Which of P, Q, G, T1 and T2 are needed: 8 electrons in 7 orbitals of diaminocarbene with its N1–C and C–N3 bonds stretched to 1.80 Å

Diaminocarbene (CH₄N₂, SMILES N[C]N, with its heavy atoms numbered from the left), with its N1–C and C–N3 bonds stretched from 1.33 to 1.80 Å. We keep 8 electrons in 7 localized RHF/cc-pVDZ orbitals, and freeze the other 16. Filled in the mean field: 1 = σ(N1–C), 2 = σ(C–N3), 3 = p(N1), 4 = p(N3). Empty: 5 = p(C), 6 = σ*(N1–C), 7 = σ*(C–N3).

H = Σ h_pq E_pq + ½ Σ (pq|rs)(E_pq E_rs − δ_qr E_ps), where E_pq = a_p†a_q + b_p†b_q, and a and b annihilate up and down electrons. Our bounds are for this finite model, defined by these rounded integrals, with h_pq = h_qp, (pq|rs) = (qp|rs) = (rs|pq) and all others zero. Repulsion integrals under 8 were replaced by their mean field. All energies are in millihartree.
h11 = −3311, h22 = −3311, h33 = −2766, h44 = −2766, h55 = −2621, h66 = −2749, h77 = −2749, h12 = −41, h16 = −92, h17 = −46, h26 = 46, h27 = 92, h34 = −4, h35 = 5, h45 = 5, h67 = 101
(11|11) = 637, (11|22) = 308, (11|33) = 504, (11|44) = 225, (11|55) = 406, (11|66) = 569, (11|77) = 356, (22|22) = 637, (22|33) = 225, (22|44) = 504, (22|55) = 406, (22|66) = 356, (22|77) = 569, (33|33) = 591, (33|44) = 183, (33|55) = 308, (33|66) = 444, (33|77) = 249, (44|44) = 591, (44|55) = 308, (44|66) = 249, (44|77) = 444, (55|55) = 544, (55|66) = 473, (55|77) = 473, (66|66) = 588, (66|77) = 426, (77|77) = 588
(13|13) = 46, (15|15) = 14, (16|16) = 166, (17|17) = 12, (24|24) = 46, (25|25) = 14, (26|26) = 12, (27|27) = 166, (35|35) = 47, (36|36) = 20, (45|45) = 47, (47|47) = 20, (56|56) = 27, (57|57) = 27, (67|67) = 25
(11|16) = 73, (11|26) = −22, (11|27) = 76, (11|35) = −29, (11|45) = 44, (11|67) = −12, (22|16) = −76, (22|17) = 22, (22|27) = −73, (22|35) = 44, (22|45) = −29, (22|67) = −12, (33|16) = 133, (33|17) = −10, (33|26) = −16, (33|27) = 39, (33|34) = −8, (33|35) = −92, (33|45) = 29, (33|67) = −11, (44|16) = −39, (44|17) = 16, (44|26) = 10, (44|27) = −133, (44|34) = −8, (44|35) = 29, (44|45) = −92, (44|67) = −11, (55|12) = 8, (55|16) = −94, (55|27) = 94, (55|34) = 15, (55|35) = 59, (55|45) = 59, (55|67) = 10, (66|26) = −15, (66|27) = 102, (66|45) = 55, (77|16) = −102, (77|17) = 15, (77|35) = 55
(12|16) = −11, (12|17) = 8, (12|26) = −8, (12|27) = 11, (12|67) = −10, (13|36) = 22, (13|56) = −19, (15|36) = −10, (15|56) = −15, (16|17) = −11, (16|27) = −36, (16|34) = −11, (16|35) = −69, (16|45) = −15, (16|67) = −8, (17|26) = −9, (17|67) = −15, (24|47) = −22, (24|57) = 19, (25|47) = 10, (25|57) = 15, (26|27) = −11, (26|67) = 15, (27|34) = 11, (27|35) = 15, (27|45) = 69, (27|67) = 8, (35|45) = 9

We want the energy E of the lowest singlet to within 0.7. In which order should the standard conditions be added, and which make others redundant? The variational 2-RDM (two-electron reduced density matrix) lower bound, or bootstrap, is a semidefinite program. Its unknowns are the one- and two-body moments (expectation values), and it minimizes ⟨H⟩ under conditions that the true state meets. The moments that it finds, the minimizer, need not be those of any state. They can be taken real, and averaged over spin rotations and the changes of orbitals' signs that leave H unchanged. They obey the sum rules ⟨N⟩ = 8, ⟨E_pq N⟩ = 8⟨E_pq⟩ and ⟨S²⟩ = 0, with ⟨b_p†a_q S₊⟩ = 0 since S₊ = Σ a_p†b_p annihilates a singlet. The usual conditions are ⟨O†O⟩ ≥ 0 for every O that removes two electrons (the P condition), adds two (Q) or moves one (G), and each splits into a singlet and a triplet block by the spin of O. We start with Q alone. We leave aside doublet T2, which is by far the largest block. At each step we try several further conditions, and keep the cheapest that meets the target, or else the cheapest that gains at least two thirds as much as the best.

For orbital 1, say, α1 = a1†a1, β1 = b1†b1, α1′ = 1 − α1, n1 = E11, m1 = 2 − n1, S1 is its spin, and z1, s1 and d1 project on zero, single and double occupation. A configuration lists the number of electrons in each orbital. The upper bound comes from a trial state, here the lowest singlet eigenvector, at −14327.627. Its main configurations, with their weights rounded down, are 2222000 89.7%, 1212110 1.6%, 2121101 1.6%, 0222020 1.4%, 2022002 1.4%, 2221100 1.2%. Numbers are computed in floating point unless they are called proved. Proved bounds are rounded outwards. Unproved energies and gains can be off by 1 in their last digit, as we round them so that they add up. Working uses the printed numbers, an expectation value given without working uses the unrounded moments, and a 0 may be a small number rounded.

Step 1. Q alone gives −15466.641, which leaves a gap of 1139.014. We show a few of the moments, rounded, in units of 10⁻³. We mostly pick ones that differ a lot from the trial state's, or that a test below depends on.
moment | meaning | trial state | minimizer
d6 | σ*(N1–C) doubly occupied | 16 | −1836
d7 | σ*(C–N3) doubly occupied | 16 | −1836
n5 | electrons in p(C) | 82 | 2000
n6n7 | electrons in σ*(N1–C) times electrons in σ*(C–N3) | 4 | 6335
S6·S7 | spin correlation of σ*(N1–C) and σ*(C–N3) | −1 | −2051
E61 | an electron from σ(N1–C) to σ*(N1–C) | 26 | −441
E61E72 | electrons from σ(N1–C) to σ*(N1–C) and from σ(C–N3) to σ*(C–N3) | 53 | 2092
Against the trial state, the minimizer changes the terms of H that move no electrons by −926.29. Among the others, it saves most on moving two electrons from σ(N1–C) and σ(C–N3) to σ*(N1–C) and σ*(C–N3) (−139.10), then an electron from σ(N1–C) to σ*(N1–C) (−126.35), then an electron from σ(C–N3) to σ*(C–N3) (−126.35).
With K = n5 + n6 + n7 electrons excited, ⟨K(K − 1)⟩/⟨K⟩ would be 1 for double excitations alone. It is 0.97 in the trial state and 1.95 in the minimizer, whose excitations come in larger bunches.

To find the numbered tests, we scan thousands of simple inequalities at the minimizer, and pick a few that it breaks, favouring short ones with a large estimated gain.

(1) X = n6 − n7 takes integer values, so X² ≥ X.
⟨X⟩ = ⟨n6 − n7⟩ = −836 − (−836) = 0
⟨X²⟩ = ⟨n6 + n7 + 2 d6 + 2 d7 − 2 n6n7⟩ = −836 + (−836) + 2(−1836) + 2(−1836) − 2(6335) = −21686
⟨½X(X − 1)⟩ = ½(−21686) − ½(0) = −10843, which is impossible. The trial state gives 80.

(2) This tests a diagonal element of P on σ*(C–N3), with u = a7b7.
⟨u†u⟩ = ⟨α7β7⟩ = ⟨d7⟩ = −1836, which is impossible. The trial state gives 16.3.

Erdahl's T1 condition is ⟨O†O + OO†⟩ ≥ 0 for any sum O of products of three annihilators. The three-body terms cancel. T2 is like T1, but for products of a creator followed by two annihilators. Doublet or quartet limits O to that spin.
A condition's cost is its number of Lagrange multipliers: one for an equation or inequality, and r(r + 1)/2 for each spin block with r rows, which makes 3724 for P, Q and G. Its least eigenvalue is that of its matrix at the current minimizer, in the moments' units, with a row for each distinct product of operators. Its gain is the rise in the bound when we add it and solve again.
condition | cost | least eigenvalue | gain
singlet P | 406 | −1908 | 716.188
triplet P | 231 | −500 | 576.842
singlet G | 1225 | −5816 | 1123.454
triplet G | 1225 | −2908 | 870.296
doublet T1 | 6328 | −1954 | 1059.959
quartet T1 | 630 | −500 | 637.987
quartet T2 | 10878 | −2908 | 1043.719
We keep singlet G, and the gap falls to 15.560.

Step 2.
moment | meaning | trial state | minimizer
n5 | electrons in p(C) | 82 | 135
z2 | σ(C–N3) empty | 16 | 28
S5·S6 | spin correlation of p(C) and σ*(N1–C) | −3 | −21
E61² | a pair from σ(N1–C) to σ*(N1–C) | −236 | −309
E61n6 | an electron from σ(N1–C) to σ*(N1–C), times electrons in σ*(N1–C) | 4 | 13
⟨K(K − 1)⟩/⟨K⟩ is 1.58, against 0.97 in the trial state.

(3) This tests the amplitude for moving a pair from σ(N1–C) to σ*(N1–C) with the G operators u = b1†a6, v = b6†a6 and w = b6†a1.
⟨u†u⟩ = ⟨β1′α6⟩ = ⟨¼ m1n6 + ⅓ S1·S6⟩ = ¼(90) + ⅓(−20) ≈ 15.8
⟨v†v⟩ = ⟨α6β6′⟩ = ⟨½ n6 − d6⟩ = ½(53) − 16 = 10.5
⟨w†w⟩ = ⟨α1β6′⟩ = ⟨1 − ½ m1 − ½ n6 + ¼ m1n6 + ⅓ S1·S6⟩ = 1000 − ½(59) − ½(53) + ¼(90) + ⅓(−20) ≈ 960
⟨u†v⟩ = ⟨−b6†b1α6⟩ = ⟨−½ E61n6⟩ = −½(13) = −6.5
⟨u†w⟩ = ⟨−a6†b6†b1a1⟩ = ⟨−½ E61²⟩ = −½(−309) = 154.5
⟨v†w⟩ = ⟨a6†a1 − a6†a1β6⟩ = ⟨½ E61 − ½ E61n6⟩ = ½(29) − ½(13) = 8
For O = 7u + 3v − w, ⟨O†O⟩ = 49(15.8) + 9(10.5) + 960 + 42(−6.5) − 14(154.5) − 6(8) ≈ −655, which is impossible. The trial state gives 52.

(4) This tests the spins and occupations of σ(C–N3), p(C) and σ*(C–N3) with the T2 operators u = b2†a2a5 and v = b7†a5a7, writing (u,v) for ⟨u†v + vu†⟩.
(u,u) = ⟨α2β2′α5 + α2′β2α5′⟩ = ⟨½ m2 − z2 + ⅔ S2·S5⟩ = ½(59) − 28 + ⅔(10) ≈ 8.2
(v,v) = ⟨α5α7β7′ + α5′α7′β7⟩ = ⟨½ n7 − d7 + ⅔ S5·S7⟩ = ½(53) − 16 + ⅔(−21) = −3.5, which is already impossible
(u,v) = ⟨a2†b7†b2a7⟩ = ⟨−⅔ S2·S7⟩ = −⅔(−20) ≈ 13.3
For O = u − v, (O,O) = 8.2 + (−3.5) − 2(13.3) = −21.9, which is impossible. The trial state gives 1.6.

condition | cost | least eigenvalue | gain
singlet P | 406 | −59 | 4.485
triplet P | 231 | −3.8 | 0.791
triplet G | 1225 | −27 | 7.155
doublet T1 | 6328 | −53 | 11.068
quartet T1 | 630 | −8.4 | 3.707
quartet T2 | 10878 | −38 | 11.792
The last addition has cut the gain of triplet P from 576.842 to 0.791. We keep doublet T1, and the gap falls to 4.492.

Step 3. The unit is now 10⁻⁴.
moment | meaning | trial state | minimizer
m3 | holes in p(N1) | 414 | 532
n5 | electrons in p(C) | 817 | 1037
z2 | σ(C–N3) empty | 162 | 178
E53 | an electron from p(N1) to p(C) | 1332 | 1456
E61² | a pair from σ(N1–C) to σ*(N1–C) | −2365 | −2503
⟨K(K − 1)⟩/⟨K⟩ is 1.14, against 0.97 in the trial state.

(5) W = 2 S2·S7 + S2·S4 vanishes unless σ(C–N3) has an unpaired electron. If only orbital 7 has one too, W ≥ −3/2, and if only 4 has, W ≥ −¾. If both have, W is ¾ in the quartet and −¾ ± ½√3 in the doublets. So, rounding down, W ≥ −(13/8) s2.
⟨(13/8) s2 + 2 S2·S7 + S2·S4⟩ = (13/8)(196) + 2(−146) + (−50) = −23.5, which is impossible. The trial state gives 17.6.

(6) This tests the amplitude for moving a pair from σ(N1–C) to σ*(N1–C) with the P operators u = a6b6, v = a6b7 and w = a1b1.
⟨u†u⟩ = ⟨α6β6⟩ = ⟨d6⟩ = 165
⟨v†v⟩ = ⟨α6β7⟩ = ⟨¼ n6n7 − ⅓ S6·S7⟩ = ¼(139) − ⅓(−19) ≈ 41
⟨w†w⟩ = ⟨α1β1⟩ = ⟨1 − m1 + z1⟩ = 10000 − 553 + 178 = 9625
⟨u†v⟩ = ⟨b7†b6α6⟩ = ⟨½ n6E76⟩ = ½(−108) = −54
⟨u†w⟩ = ⟨a6†b6†b1a1⟩ = ⟨½ E61²⟩ = ½(−2503) = −1251.5
⟨v†w⟩ = ⟨a6†b7†b1a1⟩ = ⟨½ E61E71⟩ = ½(250) = 125
For O = 8u + 5v + w, ⟨O†O⟩ = 64(165) + 25(41) + 9625 + 80(−54) + 16(−1251.5) + 10(125) = −1884, which is impossible. The trial state gives 1397.

condition | cost | least eigenvalue | gain
singlet P | 406 | −87 | 1.061
triplet P | 231 | −12 | 0.050
triplet G | 1225 | −55 | 1.309
quartet T1 | 630 | −15 | 0.358
quartet T2 | 10878 | −28 | 1.337
We keep singlet P, and the gap falls to 3.431.

Step 4.
moment | meaning | trial state | minimizer
n5 | electrons in p(C) | 817 | 942
z2 | σ(C–N3) empty | 162 | 174
n6n7 | electrons in σ*(N1–C) times electrons in σ*(C–N3) | 43 | 157
E61² | a pair from σ(N1–C) to σ*(N1–C) | −2365 | −2481
E42E75 | electrons from σ(C–N3) to p(N3) and from p(C) to σ*(C–N3) | −342 | −386
Against the trial state, the minimizer changes the terms of H that move no electrons by +10.64. Among the others, it saves most on moving a pair from σ(N1–C) to σ*(N1–C) (−1.92), then a pair from σ(C–N3) to σ*(C–N3) (−1.92), then an electron from p(N1) to p(C) (−1.60).
⟨K(K − 1)⟩/⟨K⟩ is 1.12, against 0.97 in the trial state.

(7) This tests the amplitude for moving two electrons from σ(C–N3) and p(C) to p(N3) and σ*(C–N3) with the T2 operators u = b2†a2a7, v = b4†a2a5 and w = b1†a2a6.
(u,u) = ⟨α2β2′α7 + α2′β2α7′⟩ = ⟨½ m2 − z2 + ⅔ S2·S7⟩ = 7
(v,v) = ⟨α2β4′α5 + α2′β4α5′⟩ = ⟨½ m2 − ¼ m2m4 − ¼ m2n5 + ¼ m4n5 + ⅓ S2·S4 + ⅓ S2·S5 + ⅓ S4·S5⟩ = 219
(w,w) = ⟨β1′α2α6 + β1α2′α6′⟩ = ⟨½ m2 − ¼ m1m2 + ¼ m1n6 − ¼ m2n6 + ⅓ S1·S2 + ⅓ S1·S6 + ⅓ S2·S6⟩ = 385
(u,v) = ⟨−a7†b4†b2a5⟩ = ⟨−⅓ E42E75 − ⅙ E72E45⟩ = 39
(u,w) = ⟨−a7†b1†b2a6⟩ = ⟨−⅓ E12E76 − ⅙ E72E16⟩ = −43
(v,w) = ⟨−a6†b4†b1a5⟩ = ⟨−⅓ E41E65 − ⅙ E61E45⟩ = −12
For O = 11u − 2v + w, (O,O) = 121(7) + 4(219) + 385 − 44(39) + 22(−43) − 4(−12) = −506, which is impossible. The trial state gives 447.

condition | cost | least eigenvalue | gain
triplet P | 231 | −11 | 0.050
triplet G | 1225 | −26 | 0.407
quartet T1 | 630 | −7.7 | 0.089
quartet T2 | 10878 | −21 | 0.828
We keep quartet T2, and the gap falls to 2.603.

Step 5.
moment | meaning | trial state | minimizer
m3 | holes in p(N1) | 414 | 470
n5 | electrons in p(C) | 817 | 910
n6n7 | electrons in σ*(N1–C) times electrons in σ*(C–N3) | 43 | 117
E61² | a pair from σ(N1–C) to σ*(N1–C) | −2365 | −2452
E72² | a pair from σ(C–N3) to σ*(C–N3) | −2365 | −2452

condition | cost | least eigenvalue | gain
triplet P | 231 | −9.7 | 0.046
triplet G | 1225 | −9.0 | 0.098
quartet T1 | 630 | −5.1 | 0.032
We keep triplet G, and the gap falls to 2.505.

We stop here, at our limit of five steps.

The bound falls short of the target.

T2′ extends T2 by letting each of its two squares add its own single annihilators, on any of the same orbitals, to O.
We are left with singlet Q, triplet Q, singlet G, doublet T1, singlet P, quartet T2 and triplet G, which cost 20699 and leave 2.505. For comparison, P, Q and G leave 5.820, and all nine blocks leave 2.494. Adding all of T2′ to those, at a cost of 74781, would leave 0.576.

For the conditions that we kept, the Lagrange multipliers write H as a constant plus terms with nonnegative expectation values (a sum-of-squares certificate, too long to print). Rounding them and the trial state, checking in exact arithmetic and rounding the result outwards proves −14330.132 ≤ E ≤ −14327.626.
Evaluating the certificate in the trial state shows where the remaining gap is, rounded so as to add up: 0.173 in singlet Q, 0.100 in triplet Q, 1.594 in singlet G, 0.208 in doublet T1, 0.037 in singlet P, 0.273 in quartet T2 and 0.120 in triplet G.